Extended Bose–Hubbard model on the Shastry–Sutherland lattice at filling 1/2

Each site of the infinite Shastry–Sutherland lattice (a square lattice with orthogonal diagonals in every second square) holds any number of bosons, n = b†b. A site has 4 square bonds and 1 diagonal bond.
H = −Σ_square K_ij − Σ_diagonal K_ij + (3/2) Σ_square n_i n_j + (3/2) Σ_diagonal n_i n_j + Σ u_i, with K_ij = b_i†b_j + h.c. and u = 15n(n − 1).
Bound e, the lowest energy per site at mean density ⟨n⟩ = 1/2.

Bounds and percentage ranges are rounded outwards (lower ends down, upper ends up). Gaps and other percentages come from the printed numbers.

Anderson's bound writes H as a sum of overlapping cluster Hamiltonians h, each at least its lowest level. Single bonds need no chemical potential here. Each h conserves N = Σ n, so small N can be diagonalized (levels at or near the minimum are rounded down, to certified floors). For the tail of large N, h is bounded by a sum of one-site floors, since ±K_ij ≤ n_i + n_j, and n_i n_j ≥ 0.
A square bond has h = −K₁₂ + (3/2)n₁n₂ + 0.2(u₁ + u₂). On |1, 1⟩, |2, 0⟩ (symmetrized) it is [3/2, −2; −2, 6]. For N = 0…2 the lowest levels are 0, −1.0001, 0.74. For whole n the floor is 3n² − 4n ≥ 5n − 6 on each end, so h ≥ 5N − 12, which is at least 3 from N = 3 on.
A diagonal bond has the same h as a square bond.
So e ≥ 2 × (−1.0001) + 1/2 × (−1.0001) ≥ −2.501.

For the star of bonds around a site, let h be 0.55u − 1.24n at the centre, plus the mean of 0.36u − 0.83n − 2K + 3n n_centre over its 4 square neighbours, plus 0.09u − 0.21n − 0.5K + 0.75n n_centre for its diagonal neighbour. For N = 0…8 the lowest levels are 0, −1.955, −2.132, −2.1383, −2.011, −1.746, −0.386, 1.922, 4.531. For whole n the floor is 8.25n² − 11.99n ≥ 2n − 5.74 on the centre, 1.35n² − 2.0575n ≥ 2n − 2.715 on each of 4 tips and 1.35n² − 2.06n ≥ 2n − 2.72 on one tip, so h ≥ 2N − 19.32, which is at least −1.32 from N = 9 on. The stars add up to H with u replaced by u − 2.28n, so e ≥ 1.14 − 2.1383 ≥ −0.999.

Trial states bound e from above. The best Gutzwiller product of one-site states that was found has probabilities P(0), P(1), … ≈ 0.507, 0.486, 0.007, <0.001, … with |⟨b⟩| = 0.58. From its unrounded amplitudes, on-site energy 0.2163, neighbours' interaction 0.9375 and hopping −1.6837 give e ≤ −0.529. Products of clusters of 2 sites, holding all the diagonal bonds, give −0.572. Those of 3 sites, holding 1/3 of the square bonds and 2/3 of the diagonal bonds, give −0.620. Those of 4 sites, holding 1/2 of the square bonds and 1/2 of the diagonal bonds, give −0.645.

In the table, a cluster's bonds first have equal weights within a class, each with its share of its ends. Then each u, n, K_ij and n_i n_j gets its own weight. The chemical potential is optimized for every entry. Sectors up to the listed N (lower for a row's smaller clusters) are certified one by one, on symmetric states, which hold the lowest level by Perron–Frobenius. A double star is a bond and every bond that touches it. A star's rim is the bonds among its tips. Reweighting the double stars stalled short of its optimum. Gaps from the reweighted bounds to −0.645 are relative to T = 1.71, the size of the hopping energy in the cluster product.
clusters | sites | N ≤ | states in the largest sector | e ≥ (equal) | e ≥ (reweighted) | gap | seconds
bonds | 2, 2 | 24 | 13 | −2.501 | −2.501 | 109% | 0.1
triangles | 3 | 5 | 12 | −1.335 | −1.334 | 40% | 0.05
4-rings + diagonal bonds | 4, 2 | 6 | 16 | −1.698 | −1.679 | 60% | 0.05
two triangles on one bond | 4 | 6 | 30 | −1.321 | −1.319 | 39% | 0.06
stars | 6 | 9 | 233 | −1.000 | −0.999 | 21% | 0.2
stars with their rims | 6 | 9 | 728 | −1.133 | −0.999 | 21% | 0.5
double stars | 9, 8 | 16 | 121806 | −0.956 | −0.923 | 16% | 180

For the double stars, leaving the weights of n, of u or of the bonds unoptimized gives −0.928, −0.934 or −0.955. With all weights free, also making equivalent sites agree on every P(n) up to n = 4 gives −0.920. Thus −0.920 ≤ e ≤ −0.645, and the Gutzwiller bound is too high by 6.7% to 23% of T.

With the hopping scaled by s, using reweighted stars with their rims:
s | e ≥ | Gutzwiller e ≤ | its largest |⟨b⟩|
1/4 | 0.291 | 0.376 | 0
1/2 | −0.073 | 0.259 | 0.54
3/4 | −0.522 | −0.122 | 0.56
5/4 | −1.495 | −0.963 | 0.60
3/2 | −2.008 | −1.419 | 0.61
2 | −3.076 | −2.391 | 0.63
As e is concave in s, the true hopping energy at s = 1 is at least (−3.076 + 0.645)/1 = −2.431 and at most (−0.645 − 0.291)/0.75 = −1.248.